Forces and potentials from energy bounds for ¹Σ⁺ and ³Σ⁺ in OBe¹⁰⁺ at R = 1.25 bohr

Two electrons move in the continuum around fixed nuclei: O and Be are a distance R apart, where R = 1.25. In atomic units Ĥ = h₁ + h₂ + 1/r₁₂, with h = −∇²/2 − 8/r_O − 4/r_Be. Energies omit the nuclear repulsion, 32/1.25 = 25.6. The point group is C∞v, of whose rotations about the z axis only multiples of 45° are used to sort the states. In each of the sectors ¹Σ⁺ (totally symmetric) and ³Σ⁺, the levels are E₀ ≤ E₁ ≤ …, with each multiplet counted once. What does an enclosure of E₀ prove about the exact state?

Bounds are rounded outwards (lower ones and ρ down, upper ones up), and the factor 2λ + 2c − s is rounded up. Relative widths come from the printed numbers.

Certified lower bounds on the levels of h include −35.207 (1σ), −14.769 (2σ), −11.419 (3σ) and −10.450 (4σ). Their sums bound the levels of Ĥ, as the repulsion is positive. Bazley's projection, 1/r₁₂ ≥ (Q r₁₂ Q)⁻¹ with Q spanned by the pairs of 23 orbitals, restores part of it:

sector | some low configurations without repulsion | Bazley's E₀ ≥ | Bazley's E₁ ≥
¹Σ⁺ | (1σ)² −70.414, 1σ 2σ −49.976, 1σ 3σ −46.626 | −66.088 | −49.045
³Σ⁺ | 1σ 2σ −49.976, 1σ 3σ −46.626, 1σ 4σ −45.657 | −49.060 | −45.117

A normalized ψ of K correlated Gaussians has λ = ⟨Ĥ⟩ and r = (Ĥ − λ)ψ. Even with half its kinetic energy, h is certified to stay above −74. So with T the electrons' kinetic energy and any s > 0, Ĥ + c ≥ (T + s)/2 for c = 148 + s/2. Given ρ ≤ E₁ and μ ≥ ⟨r|(Ĥ + c)⁻¹|r⟩, the weighted Temple inequality bounds λ − E₀ by ε = μ(ρ + c)/(ρ − λ). Where Bazley's bound on E₀ is closer, ε is the distance to that. The part χ of ψ orthogonal to the exact state lies above ρ and has ⟨χ|Ĥ − E₀|χ⟩ ≤ ε, so ‖χ‖² ≤ b = ε/(ρ − λ) and ⟨χ|T|χ⟩ ≤ τ = 2ε + (2λ + 2c − s)b. By hydrogen's inequality ⟨χ|1/r|χ⟩ ≤ ‖χ‖‖∇χ‖, its 1/r₁₂ is at most √(bτ), and its Σ1/r over both electrons twice that. For an operator A ≥ 0, √⟨A⟩ obeys the triangle inequality, so the exact mean lies between the two values (√⟨ψ|A|ψ⟩ ± √⟨χ|A|χ⟩)², once the larger is divided by 1 − b. Each step is rounded outwards, with μ covering the rounding of λ, and each ± has one more unit in its last digit for the rounding of the root before it.

¹Σ⁺ has ρ = −49.05, s = 50 and c = 173. Some smaller bases give:

K | λ | μ | ε | b | τ | √(T in ψ) ± √τ | exact T
16 | −65.5634 | 0.00548 | 0.0412 | 0.00250 | 0.495 | 7.689 ± 0.705 | [48, 71]
32 | −65.56572 | 0.000380 | 0.00286 | 0.000174 | 0.0345 | 7.689 ± 0.187 | [56.2, 62.1]
64 | −65.565866 | 1.78×10⁻⁵ | 0.000134 | 8.12×10⁻⁶ | 0.00161 | 7.6894 ± 0.0403 | [58.5, 59.8]

At K = 128 (12 s), λ = −65.5658716 and μ = 2.56×10⁻⁶. Rounding up, ε = 0.0000193, b = 0.0000193/16.5158716 = 1.17×10⁻⁶, τ = 2·0.0000193 + 164.87·1.17×10⁻⁶ = 0.000232 and √(bτ) = 1.65×10⁻⁵.

A | mean in ψ | its root ± √(bound in χ) | exact mean | relative width
T | 59.12706 | 7.6894 ± 0.0154 | [58.89, 59.37] | 0.81%
1/r₁₂ | 4.685880 | 2.16469 ± 0.00408 | [4.668, 4.704] | 0.77%
Σ1/r_O | 15.370001 | 3.92046 ± 0.00576 | [15.324, 15.416] | 0.60%
Σ1/r_Be | 1.604700 | 1.26677 ± 0.00576 | [1.590, 1.620] | 1.9%

³Σ⁺ has ρ = −45.12, s = 50 and c = 173. Some smaller bases give:

K | λ | μ | ε | b | τ | √(T in ψ) ± √τ | exact T
32 | −49.035 | 0.00684 | 0.025 | 0.00639 | 1.32 | 6.29 ± 1.16 | [26, 56]
64 | −49.0382 | 0.000563 | 0.0184 | 0.00470 | 0.968 | 6.294 ± 0.985 | [28, 54]
128 | −49.03848 | 4.56×10⁻⁵ | 0.00149 | 0.000381 | 0.0784 | 6.294 ± 0.281 | [36.1, 43.3]

At K = 256 (34 s), λ = −49.038499 and μ = 9.80×10⁻⁶. Rounding up, ε = 0.000320, b = 0.000320/3.918499 = 8.17×10⁻⁵, τ = 2·0.000320 + 197.93·8.17×10⁻⁵ = 0.0169 and √(bτ) = 0.00118.

A | mean in ψ | its root ± √(bound in χ) | exact mean | relative width
T | 39.6192 | 6.294 ± 0.131 | [37.9, 41.3] | 8.6%
1/r₁₂ | 0.90147 | 0.9495 ± 0.0345 | [0.83, 0.97] | 16%
Σ1/r_O | 8.91983 | 2.9866 ± 0.0487 | [8.63, 9.22] | 6.6%
Σ1/r_Be | 4.55012 | 2.1331 ± 0.0487 | [4.34, 4.77] | 9.5%

The total energy E is E₀ ∈ [λ − ε, λ] plus the centres' own 25.6. The virial theorem gives the force on a uniform stretch, −R dE/dR = E + ⟨T⟩:

state | E | E + ⟨T⟩ | dE/dR | the frame tends to
¹Σ⁺ | [−39.9659, −39.9658] | [18.9241, 19.4042] | [−15.53, −15.13] | expand
³Σ⁺ | [−23.4389, −23.4384] | [14.4611, 17.8616] | [−14.3, −11.5] | expand

The exact means are ordered as follows.
T: ³Σ⁺ < ¹Σ⁺
1/r₁₂: ³Σ⁺ < ¹Σ⁺
Σ1/r_O: ³Σ⁺ < ¹Σ⁺
Σ1/r_Be: ¹Σ⁺ < ³Σ⁺